Quantum Max Cut on a Möbius ladder with 8 rungs

On 16 qubits, hᵢⱼ = (1 − SWAPᵢⱼ)/2 projects on a singlet. Bound the top eigenvalue λ of Σ hᵢⱼ over the 24 edges 1–2, 1–9, 1–16, 2–3, 2–10, 3–4, 3–11, 4–5, 4–12, 5–6, 5–13, 6–7, 6–14, 7–8, 7–15, 8–9, 8–16, 9–10, 10–11, 11–12, 12–13, 13–14, 14–15, 15–16.

Bounds are rounded outwards (lower ones down, upper ones up). Percentages come from the printed bounds, and the share of λ that the matching achieves is rounded down.

Any state's score bounds λ from below. A maximum cut, {1,3,5,7,10,12,14,16} | {2,4,6,8,9,11,13,15}, misses 1–16, 8–9, and scores 22/2 as a product state. Singlets on the matching 1–16, 2–10, 3–11, 4–12, 5–13, 6–14, 7–15, 8–9 leave 1/4 on the other edges, and score 8 + 16/4 = 12.

From above, a star of d edges has Σh ≤ (d+1)/2, so the positive parts of 2⟨h⟩ − 1 form a fractional matching. Its dual, yᵢ + yⱼ ≥ 1 with y = 1/2 on every vertex, gives λ ≤ (24 + 8)/2 = 16.

Squares of Hermitian operators are nonnegative, and expand by h² = h and {hᵢⱼ, hᵢₖ} = (hᵢⱼ + hᵢₖ − hⱼₖ)/2. Images are under the 32 symmetries generated by (1 2)(3 16)(4 15)(5 14)(6 13)(7 12)(8 11)(9 10) and (1 16 15 14 13 12 11 10 9 8 7 6 5 4 3 2).
  (2 − (h₁,₂ + h₁,₉ + h₁,₁₆))² = 4 − 2(h₁,₂ + h₁,₉ + h₁,₁₆) − 0.5(h₂,₉ + h₂,₁₆ + h₉,₁₆), weight 1, 16 images
The weighted sum is ≥ 0, with constant 16×4 = 64. Dropping non-edges, each coefficient of −h should reach 4:
  16 edges like 1–2: 2×2 = 4
  8 edges like 1–9: 2×2 = 4
So λ ≤ 64/4 = 16.

Diagonalization certifies 15.2108 ≤ λ ≤ 15.2109. Measured from the lower end, the stars are 5.2% off and these squares 5.2%. At level k of a hierarchy, a semidefinite program finds the best sum of squares of degree-k polynomials in Paulis or swaps:
  Pauli level 1 (8 moments): λ ≤ 23.0866, 52% off
  swap level 1 (220 moments, 0.1 s): λ ≤ 15.4978, 1.9% off
  Pauli level 2 (220 moments, 0.4 s): λ ≤ 15.2910, 0.53% off

Uncertified ⟨h⟩ at swap level 1 (in brackets, the top eigenstate), for one edge of each symmetry class: 0.63 (0.59) on 1–2, 0.67 (0.72) on 1–9.

Total spin 8 scores 0. For each lower total spin S, the top eigenvalue, and its bound from swap level 1 with ⟨hS²⟩ = S(S+1)⟨h⟩ imposed:
  S = 7, irrep [15,1], dimension 16 − 1 = 15: x/2 ≈ 2.924, where x⁴ − 16x³ + 92x² − 224x + 194 = 0; bound 3.124
  S = 6, irrep [14,2], dimension 120 − 16 = 104: 5.699; bound 6.176
  S = 5, irrep [13,3], dimension 560 − 120 = 440: 8.193; bound 8.936
  S = 4, irrep [12,4], dimension 1820 − 560 = 1260: 10.335; bound 11.187
  S = 3, irrep [11,5], dimension 4368 − 1820 = 2548: 12.102; bound 12.915
  S = 2, irrep [10,6], dimension 8008 − 4368 = 3640: 13.477; bound 14.207
  S = 1, irrep [9,7], dimension 11440 − 8008 = 3432: 14.475; bound 15.068
  S = 0, irrep [8,8], dimension 12870 − 11440 = 1430: 15.211; bound 15.498
Only S = 0 has a bound reaching λ.

By the printed squares alone, the matching achieves 12/16 ≥ 75.0% of λ.